# Bounds from the two-particle reduced Hamiltonian: one C–H σ bond and one C–O σ bond of methyl vinyl ether

Methyl vinyl ether (C₃H₆O, SMILES COC=C, with its heavy atoms numbered from the left). Bond lengths in Å: C1–O 1.41; C1–H7 1.10. We keep 4 electrons in 4 localized RHF/cc-pVDZ orbitals, and freeze the other 28. Filled in the mean field: 1 = σ(C1–O), 2 = σ(C1–H7). Empty: 3 = σ*(C1–O), 4 = σ*(C1–H7).

H = Σ h_pq E_pq + ½ Σ (pq|rs) (E_pq E_rs − δ_qr E_ps), where E_pq = a†_p↑ a_q↑ + a†_p↓ a_q↓. It is defined by these rounded integrals, in units of 10 millihartree, with h_pq = h_qp and (pq|rs) = (qp|rs) = (rs|pq). Any others are zero.
h11 = −256, h22 = −215, h33 = −151, h44 = −129, h12 = −12, h13 = −4, h14 = −3, h23 = −7, h24 = −17, h34 = −5
(11|11) = 83, (11|22) = 39, (11|33) = 69, (11|44) = 40, (22|22) = 70, (22|33) = 44, (22|44) = 63, (33|33) = 66, (33|44) = 45, (44|44) = 62
(12|12) = 1, (13|13) = 18, (14|14) = 1, (23|23) = 3, (24|24) = 15, (34|34) = 3
(11|12) = 2, (11|13) = −11, (11|14) = −1, (11|23) = 4, (11|24) = 9, (11|34) = 2, (22|12) = 1, (22|13) = 8, (22|14) = 2, (22|23) = 1, (22|34) = 1, (33|12) = 1, (33|13) = −3, (33|14) = −1, (33|23) = 2, (33|24) = 11, (33|34) = 1, (44|12) = 1, (44|13) = 8, (44|14) = 2
(12|13) = 1, (12|14) = 1, (12|23) = 1, (12|24) = 1, (12|34) = 1, (13|14) = 1, (13|24) = 3, (13|34) = −1, (14|23) = 1, (14|34) = 1, (23|24) = 1, (23|34) = 2, (24|34) = −1

Proved bounds are rounded outwards, and the gaps between them come from the printed numbers. Means, estimates and other approximate numbers below are rounded one at a time, so a list of them can miss its exact total in the last digit, and one that shows as zero may just be small. The bounds and gains that are used to compare choices come from unrounded coefficients, so a proof with rounded ones can differ from them. Choices that are combined are tuned again together, so their gains do not simply add.

The aim is to bound the lowest energy E of 4 electrons from below, with a proof that diagonalizes only a two-particle matrix.

## A trial state

H is small enough to diagonalize numerically, so we use the ground state and its energy to choose a short trial state, allowing up to nine configurations and 36 determinants in all. For an upper bound, mix these configurations, where |2200⟩ means a†_1↑ a†_1↓ a†_2↑ a†_2↓ acting on the vacuum, and so on:
φ1 = |2200⟩
φ2 = |0220⟩
φ3 = |2002⟩
φ4 = |↑↑↓↓⟩ + |↑↓↑↓⟩ − 2|↑↓↓↑⟩ − 2|↓↑↑↓⟩ + |↓↑↓↑⟩ + |↓↓↑↑⟩
The determinant |2200⟩ has the energy −2·256 − 2·215 + 83 + 70 + 4·39 − 2·1 = −635. By the Slater–Condon rules, the lower triangle of ⟨φi|H + 635|φj⟩ is
φ1: 0
φ2: 18, 209
φ3: 15, 0, 168
φ4: −18, −12, −12, 2382
Take ψ = 100 φ1 − 8 φ2 − 9 φ3 + φ4. Then ⟨ψ|H + 635|ψ⟩ = −29626 and ⟨ψ|ψ⟩ = 10157, so E ≤ −635 − 29626/10157 ≤ −637.91.

## Putting every pair in the lowest pair state

Each of N particles belongs to N − 1 pairs, so H is the sum over all pairs of M/(N − 1), where M = h(1) + h(2) + (N − 1) v(1, 2) is Coleman's reduced Hamiltonian for two particles, and v is the repulsion. If M's lowest eigenvalue is m, then M − m is a sum of projectors on pair states, each of which contributes the square of an operator that removes a pair. There are N(N − 1)/2 pairs, so E ≥ N m/2.

Write s12 for the singlet pair state of orbitals 1 and 2, t12 for their triplets, and so on. The diagonal of M is 2 h_pp + (N − 1)(pp|pp) for s_pp, and h_pp + h_qq + (N − 1)((pp|qq) ± (pq|pq)) for s_pq and t_pq. All eigenvalues below include the off-diagonal elements too, and were bounded in exact arithmetic.

With N = 4 electrons, the diagonal is
s11 −263, s12 −351, s13 −146, s14 −262, s22 −220, s23 −225, s24 −110, s33 −104, s34 −136, s44 −72
t12 −357, t13 −254, t14 −268, t23 −243, t24 −200, t34 −154
Its lowest singlet and triplet eigenvalues are at least −358.65 and −359.95, so E ≥ −2·359.95 = −719.9.

The same can be done with the 4 holes. The completely filled state has the energy −103. Holes repel each other as electrons do, and their one-particle matrix is minus the Fock matrix of that state, h′_pq = −h_pq − Σ_r (2 (pq|rr) − (pr|rq)):
h′11 = −103, h′22 = −128, h′33 = −207, h′44 = −210, h′12 = 5, h′13 = −12, h′23 = −4, h′24 = −20

With N = 4 holes, the diagonal is
s11 43, s12 −111, s13 −49, s14 −190, s22 −46, s23 −194, s24 −104, s33 −216, s34 −273, s44 −234
t12 −117, t13 −157, t14 −196, t23 −212, t24 −194, t34 −291
Its lowest singlet and triplet eigenvalues are at least −280.58 and −292.53, so E ≥ −103 − 2·292.53 = −688.06.

Holes do better, so go on with holes. The bound is still about 50.2 below the upper bound.

## Limits on how the pairs can be distributed

From now on let s12 and t12 also stand for the mean numbers of hole pairs in those states, and n1 for the mean number of holes in orbital 1. Counting pairs gives 3 n1 = 2 s11 + Σ_q (s1q + t1q), over q ≠ 1. The bound lets all 6 pairs sit in one state, which fermions can't do. None of these quantities can be negative:
- 3 − Σ s, summed over all singlet states, which is half the excess of the total spin squared over its least value.
- 1 − n_p + s_pp, 2 − n_p − n_q + 2 s_pq and 6 − 3 n_p − 3 n_q + 2 t_pq, from squaring the operators that add a pair of holes (the D condition).
- n_p − 2 s_pp, n_p + s_pq − t_pq and 3 n_p − 3 s_pq − t_pq, from squaring the operators that flip a spin in p, or move a particle from p to q without or with a spin matrix (the G condition).
Subtracting any positive multiples of them from H only lowers it, and changes only the diagonal of M and a constant. Subtracting x s_pq or x t_pq lowers that element by 3x, and subtracting x n_p lowers each element by x for each of its particles in p.

Optimizing all 45 quantities together shows that they could raise the bound to about −656.42 (computed, not proved), and we look for a short proof that comes close to that. We add a few quantities at a time, and stop when the rest would close little of the gap to the upper bound.

## Round 1

The bound so far would be reached by about these numbers of pairs, after sharing out any under 0.1 among the rest:
t34 = 6
They imply n ≈ (0.00, 0.00, 2.00, 2.00), against (0.01, 0.02, 1.99, 1.98) in ψ. By itself a quantity can help only if it is negative for these numbers, and it can be used most heavily if it is nearly zero in ψ. Each table has a selection of the quantities not yet subtracted. Of those that are clearly negative, it has up to seven that are most negative compared with their effect on M, and any with Σ s. Of those that are clearly positive, it has the one that is smallest in ψ. The last column is what each quantity would add alone, with the best multiples (computed, not proved).

| quantity | for these numbers | in ψ | gain |
| --- | --- | --- | --- |
| 3 − Σ s | 3.00 | 0.00 | 0.0 |
| 1 − n3 + s33 | −1.00 | 0.01 | 28.1 |
| 1 − n4 + s44 | −1.00 | 0.01 | 21.4 |
| 2 − n3 − n4 + 2 s34 | −2.00 | 0.00 | 4.2 |
| n3 + s34 − t34 | −4.00 | 0.02 | 8.2 |
| n4 + s34 − t34 | −4.00 | 0.01 | 8.2 |

Optimizing these together, and leaving out those that add little, leads us to subtract
20.3(1 − n3 + s33) + 6.2(1 − n4 + s44) + 1.1(n3 + s34 − t34)

This leaves the constant 26.5 to pay, and the diagonal of M becomes
s11 43, s12 −111, s13 −29.8, s14 −183.8, s22 −46, s23 −174.8, s24 −97.8, s33 −238.5, s34 −250.9, s44 −240.2
t12 −117, t13 −137.8, t14 −189.8, t23 −192.8, t24 −187.8, t34 −262.3
Its lowest singlet and triplet eigenvalues are at least −264.18 and −264.15, so E ≥ −103 − 2·264.18 − 26.5 = −657.86.

## Where the slack is

As we saw, all the quantities together give about −656.42. They only change the diagonal of M. The full D, Q and G conditions, whose squares also mix different orbitals, would give about −638.19 with the same limit on the spin (both computed, not proved).

The lower bound is at most 19.95 below the upper bound. Evaluating each nonnegative part in ψ shows where that slack lies.

| part | slack |
| --- | --- |
| 20.3(1 − n3 + s33) | 0.13 |
| 6.2(1 − n4 + s44) | 0.05 |
| 1.1(n3 + s34 − t34) | 0.02 |
| the pairs above the lowest eigenvalue of M | 19.75 |

## Result

So −657.86 ≤ E ≤ −637.91 is proved for this Hamiltonian. The window is 19.95 wide (about 200 millihartree). Diagonalizing in floating point gives E ≈ −638.09, which isn't part of the proof.

# The same method for 5 electrons in 4 orbitals of the radical [CH2]C1CN1

The radical C₃H₆N (SMILES [CH2]C1CN1, with its heavy atoms numbered from the left). Bond lengths in Å: C3–N 1.43. We keep 5 electrons in 4 localized ROHF/6-31G* orbitals of the doublet, and freeze the other 26. Filled in the mean field: 1 = σ(C3–N), 2 = sp(N). Half filled: 3 = p(C1). Empty: 4 = σ*(C3–N).

H = Σ h_pq E_pq + ½ Σ (pq|rs) (E_pq E_rs − δ_qr E_ps), where E_pq = a†_p↑ a_q↑ + a†_p↓ a_q↓. It is defined by these rounded integrals, in units of 10 millihartree, with h_pq = h_qp and (pq|rs) = (qp|rs) = (rs|pq). Any others are zero.
h11 = −269, h22 = −245, h33 = −120, h44 = −172, h12 = −16, h13 = −2, h14 = 30, h23 = −6, h24 = 6, h34 = −1
(11|11) = 72, (11|22) = 51, (11|33) = 22, (11|44) = 65, (22|22) = 74, (22|33) = 21, (22|44) = 50, (33|33) = 51, (33|44) = 22, (44|44) = 65
(12|12) = 3, (14|14) = 16, (23|23) = 1, (24|24) = 3
(11|12) = 3, (11|14) = −4, (11|23) = 2, (11|24) = −4, (22|12) = 3, (22|13) = 1, (22|14) = −14, (22|23) = 4, (33|12) = −1, (33|23) = −2, (44|12) = 1, (44|14) = −2, (44|23) = 2, (44|24) = −3
(12|14) = −2, (12|23) = 1, (12|24) = −3, (13|14) = −1, (14|23) = −1, (14|24) = −1

The aim is to bound the lowest energy E of 5 electrons from below, with a proof that diagonalizes only a two-particle matrix.

## A trial state

H is small enough to diagonalize numerically, so we use the ground state and its energy to choose a short trial state, allowing up to nine configurations and 36 determinants in all. For an upper bound, mix these configurations, where |22↑0⟩ means a†_1↑ a†_1↓ a†_2↑ a†_2↓ a†_3↑ acting on the vacuum, and so on:
φ1 = |22↑0⟩
φ2 = |02↑2⟩
The determinant |22↑0⟩ has the energy −2·269 − 2·245 − 120 + 72 + 74 + 4·51 + 2·22 + 2·21 − 2·3 − 1 = −719. By the Slater–Condon rules, the lower triangle of ⟨φi|H + 719|φj⟩ is
φ1: 0
φ2: 16, 183
Take ψ = 10 φ1 − φ2. Then ⟨ψ|H + 719|ψ⟩ = −137 and ⟨ψ|ψ⟩ = 101, so E ≤ −719 − 137/101 ≤ −720.35.

## Putting every pair in the lowest pair state

All eigenvalues below include the off-diagonal elements too, and were bounded in exact arithmetic.

With N = 5 electrons, the diagonal is
s11 −250, s12 −298, s13 −301, s14 −117, s22 −194, s23 −277, s24 −205, s33 −36, s34 −204, s44 −84
t12 −322, t13 −301, t14 −245, t23 −285, t24 −229, t34 −204
Its lowest singlet and triplet eigenvalues are at least −323.1 and −326.28, so E ≥ −2.5·326.28 = −815.7.

The same can be done with the 3 holes. The completely filled state has the energy −472. Holes repel each other as electrons do, and their one-particle matrix is minus the Fock matrix of that state, h′_pq = −h_pq − Σ_r (2 (pq|rr) − (pr|rq)):
h′11 = −60, h′22 = −66, h′33 = −60, h′44 = −148, h′12 = 9, h′13 = 1, h′14 = 1, h′23 = −4, h′24 = 3

With N = 3 holes, the diagonal is
s11 24, s12 −18, s13 −76, s14 −46, s22 16, s23 −82, s24 −108, s33 −18, s34 −164, s44 −166
t12 −30, t13 −76, t14 −110, t23 −86, t24 −120, t34 −164
Its lowest singlet and triplet eigenvalues are at least −172.16 and −164.18, so E ≥ −472 − 1.5·172.16 = −730.24.

Holes do better, so go on with holes. The bound is still about 9.9 below the upper bound.

## Limits on how the pairs can be distributed

From now on let s12 and t12 also stand for the mean numbers of hole pairs in those states, and n1 for the mean number of holes in orbital 1. Counting pairs gives 2 n1 = 2 s11 + Σ_q (s1q + t1q), over q ≠ 1. The bound lets all 3 pairs sit in one state, which fermions can't do. None of these quantities can be negative:
- 1.5 − Σ s, summed over all singlet states, which is half the excess of the total spin squared over its least value.
- 1 − n_p + s_pp, 2 − n_p − n_q + 2 s_pq and 6 − 3 n_p − 3 n_q + 2 t_pq, from squaring the operators that add a pair of holes (the D condition).
- n_p − 2 s_pp, n_p + s_pq − t_pq and 3 n_p − 3 s_pq − t_pq, from squaring the operators that flip a spin in p, or move a particle from p to q without or with a spin matrix (the G condition).
Subtracting x s_pq or x t_pq lowers that element by 2x, and subtracting x n_p lowers each element by x for each of its particles in p.

Optimizing all 45 quantities together shows that they could raise the bound to about −721.87 (computed, not proved), and we look for a short proof that comes close to that.

## Round 1

The bound so far would be reached by about these numbers of pairs, after sharing out any under 0.1 among the rest:
s44 = 3
They imply n ≈ (0.00, 0.00, 0.00, 3.00), against (0.02, 0.00, 1.00, 1.98) in ψ. That puts more than two holes in orbital 4. The last column is what each quantity would add alone, with the best multiples (computed, not proved).

| quantity | for these numbers | in ψ | gain |
| --- | --- | --- | --- |
| 1.5 − Σ s | −1.50 | 0.00 | 6.0 |
| 1 − n3 + s33 | 1.00 | 0.00 | 0.0 |
| n4 − 2 s44 | −3.00 | 0.00 | 7.4 |
| 2 − n1 − n4 + 2 s14 | −1.00 | 0.00 | 7.4 |
| 6 − 3 n1 − 3 n4 + 2 t14 | −3.00 | 0.00 | 7.4 |
| 2 − n2 − n4 + 2 s24 | −1.00 | 0.02 | 6.9 |
| 6 − 3 n2 − 3 n4 + 2 t24 | −3.00 | 0.06 | 7.2 |
| 2 − n3 − n4 + 2 s34 | −1.00 | 0.01 | 1.5 |

Optimizing these together, and leaving out those that add little, leads us to subtract
2.8(6 − 3 n1 − 3 n4 + 2 t14)

This leaves the constant 16.8 to pay, and the diagonal of M becomes
s11 40.8, s12 −9.6, s13 −67.6, s14 −29.2, s22 16, s23 −82, s24 −99.6, s33 −18, s34 −155.6, s44 −149.2
t12 −21.6, t13 −67.6, t14 −104.4, t23 −86, t24 −111.6, t34 −155.6
Its lowest singlet and triplet eigenvalues are at least −156.01 and −155.8, so E ≥ −472 − 1.5·156.01 − 16.8 = −722.815.

## Round 2

The bound so far would be reached by about these numbers of pairs, after sharing out any under 0.1 among the rest:
s34 = 2.01, s44 = 0.99
They imply n ≈ (0.00, 0.00, 1.01, 2.00).

| quantity | for these numbers | in ψ | gain |
| --- | --- | --- | --- |
| 1.5 − Σ s | −1.50 | 0.00 | 0.2 |
| 2 − n3 − n4 + 2 s34 | 3.02 | 0.01 | 0.0 |
| 6 − 3 n3 − 3 n4 + 2 t34 | −3.00 | 0.03 | 0.2 |
| 3 n3 − 3 s34 − t34 | −3.02 | 0.03 | 0.2 |
| 3 n4 − 3 s34 − t34 | −0.05 | 2.97 | 0.0 |

Optimizing these together with the ones subtracted earlier, and leaving out those that add little, leads us to subtract, in all,
0.2(1.5 − Σ s) + 2.6(6 − 3 n1 − 3 n4 + 2 t14)

This leaves the constant 15.9 to pay, and the diagonal of M becomes
s11 40, s12 −9.8, s13 −67.8, s14 −30, s22 16.4, s23 −81.6, s24 −99.8, s33 −17.6, s34 −155.8, s44 −150
t12 −22.2, t13 −68.2, t14 −104.8, t23 −86, t24 −112.2, t34 −156.2
Its lowest singlet and triplet eigenvalues are at least −156.49 and −156.4, so E ≥ −472 − 1.5·156.49 − 15.9 = −722.635.

## Round 3

The bound so far would be reached by about these numbers of pairs, after sharing out any under 0.1 among the rest:
s34 = 0.49, s44 = 0.99, t34 = 1.52
They imply n ≈ (0.00, 0.00, 1.01, 2.00).

None of the remaining quantities is more than slightly negative for these numbers, so we stop short of what all the quantities together give.

## Where the slack is

As we saw, all the quantities together give about −721.87. They only change the diagonal of M. The full D, Q and G conditions, whose squares also mix different orbitals, would give about −720.53 with the same limit on the spin (both computed, not proved).

The lower bound is at most 2.29 below the upper bound.

| part | slack |
| --- | --- |
| 0.2(1.5 − Σ s) | 0.00 |
| 2.6(6 − 3 n1 − 3 n4 + 2 t14) | 0.00 |
| the pairs above the lowest eigenvalue of M | 2.28 |
| rounding of the total and of the rows above | 0.01 |

## Result

So, rounding outwards, −722.64 ≤ E ≤ −720.35 is proved for this Hamiltonian. The window is 2.29 wide (about 23 millihartree). Diagonalizing in floating point gives E ≈ −720.53, which isn't part of the proof.